Quantum bond vibrations in an acyclic C₁₃H₁₅ skeleton

In a Su–Schrieffer–Heeger model without Coulomb terms, 13 π electrons in all, each of spin ½, move on 13 carbon atoms, bonded along 1–2–3–4–5–6–7–8–9, 3–13, 4–11–12, 5–10. The one-electron matrix h has −t on each of the 12 bonds, and each t is the coordinate of its own untruncated oscillator, with the potential (t − 1)²/κ and the quantum ω. In units of an unstrained bond's hopping, κ = 0.5 and ω = 0.05. Enclose the ground energy E, counted from the free oscillators' zero-point energy.

Bounds are rounded outwards (lower ones down, upper ones up), and both terms of a bond's energy are rounded so as to lower it. The tables' gaps come from the printed numbers.

At t = 1, det(x + h) = x(x² − 2)(x¹⁰ − 10x⁸ + 32x⁶ − 38x⁴ + 16x² − 2). The occupied Hückel levels are −2.232, −1.744, −1.414, −1.137, −0.680, −0.469, 0, the last singly, which before rounding give −15.355. A Lewis structure that doubles 1–2, 3–13, 5–10, 6–7, 8–9, 11–12, at t = 1.5, gives E ≤ −6·2.5 = −15.

At any geometry the electrons' energy is at least −tr|X|, with X = h − μ, and tr|X| ≤ tr(A + XA⁻¹X)/2 for every matrix A > 0. That is quadratic in the t's, so H lies above a set of softened harmonic oscillators. For μ = 0 and a diagonal A, each atom adds −A/2. A bond gains −ct², with c the mean of 1/A on its two atoms, and its ground energy is −c/(1 − κc) + (ω/2)(√(1 − κc) − 1).
A = 1.9, as in McClelland's bound, gives E ≥ −13·0.95 − 12(0.7143 + 0.0036) = −20.9648. Better, take A = 1.4 on the five atoms with one bond, 1.9 on the five atoms with two bonds and 2.3 on the three atoms with three bonds:
three bonds of type 1–2: c = 165/266, 1 − κc = 367/532, energy −0.8992 − 0.0043
two bonds of type 1–3: c = 185/322, 1 − κc = 459/644, energy −0.8062 − 0.0039
two bonds of type 2–2: c = 10/19, 1 − κc = 14/19, energy −0.7143 − 0.0036
three bonds of type 2–3: c = 210/437, 1 − κc = 332/437, energy −0.6326 − 0.0033
two bonds of type 3–3: c = 10/23, 1 − κc = 18/23, energy −0.5556 − 0.0029
So E ≥ −(5·1.4 + 5·1.9 + 3·2.3)/2 − 3·0.9035 − 2·0.8101 − 2·0.7179 − 3·0.6359 − 2·0.5585 = −20.4912.

From above, relaxing the bonds to t = 1 + κp, with p the bond order, moves the levels to −2.83, −2.30, −1.90, −1.57, −1.04, −0.76, 0, at an elastic cost of 2.740. From the unrounded levels, that determinant gives E ≤ −18.058, and mixing in states with one phonon and one electron–hole pair gives E ≤ −18.072 (20 ms). The tables give upper minus lower bound relative to the upper bound's gain over Hückel, here 2.717. The choice A = |X|, with μ at the Fermi level, makes the inequality exact at one geometry, but here μ lies on the half-filled level, so |X| is singular. The first two rows are worked above, and the last bound is a separate certificate with a full matrix A.
A | E ≥ | gap
a number | −20.9648 | 106%
by number of bonds | −20.4912 | 89%
optimized (10 ms) | −18.251 | 6.6%

The optimized A leaves frequencies of 0.25, 0.26, 0.32, 0.72, 0.76, 0.77, 0.80, 0.82, 0.85, 0.86, 0.87, 0.88 times ω. Against the determinant it loses 0.193, 50% of that in the potential's minimum and 50% in zero-point energy, while the phonon admixture gains 0.014. Uncertified:
bonds | relaxed t | mean t in the lower bound
1–2 | 1.47 | 1.47
2–3 | 1.17 | 1.17
3–4 | 1.23 | 1.23
3–13 | 1.40 | 1.40
4–5 | 1.23 | 1.22
4–11 | 1.25 | 1.24
5–6 | 1.19 | 1.19
5–10 | 1.39 | 1.39
6–7 | 1.43 | 1.42
7–8 | 1.20 | 1.20
8–9 | 1.46 | 1.45
11–12 | 1.42 | 1.42

one change | range of relaxed t | E ≥, optimized A | E ≤ | gap
ω = 0.03 | as above | −18.211 | −18.067 | 5.3%
ω = 0.3 | as above | −18.646 | −18.135 | 18%
ω = 0.5 | as above | −18.917 | −18.176 | 26%
ω = 1 | as above | −19.529 | −18.257 | 44%
κ = 0.1 | 1.04 to 1.09 | −15.951 | −15.892 | 11%
κ = 0.2 | 1.08 to 1.18 | −16.524 | −16.433 | 8.4%
κ = 0.3 | 1.11 to 1.28 | −17.098 | −16.977 | 7.5%
κ = 1.2 | 1.34 to 2.15 | −22.377 | −21.977 | 6.0%
κ = 1.5 | 1.40 to 2.45 | −24.185 | −23.677 | 6.1%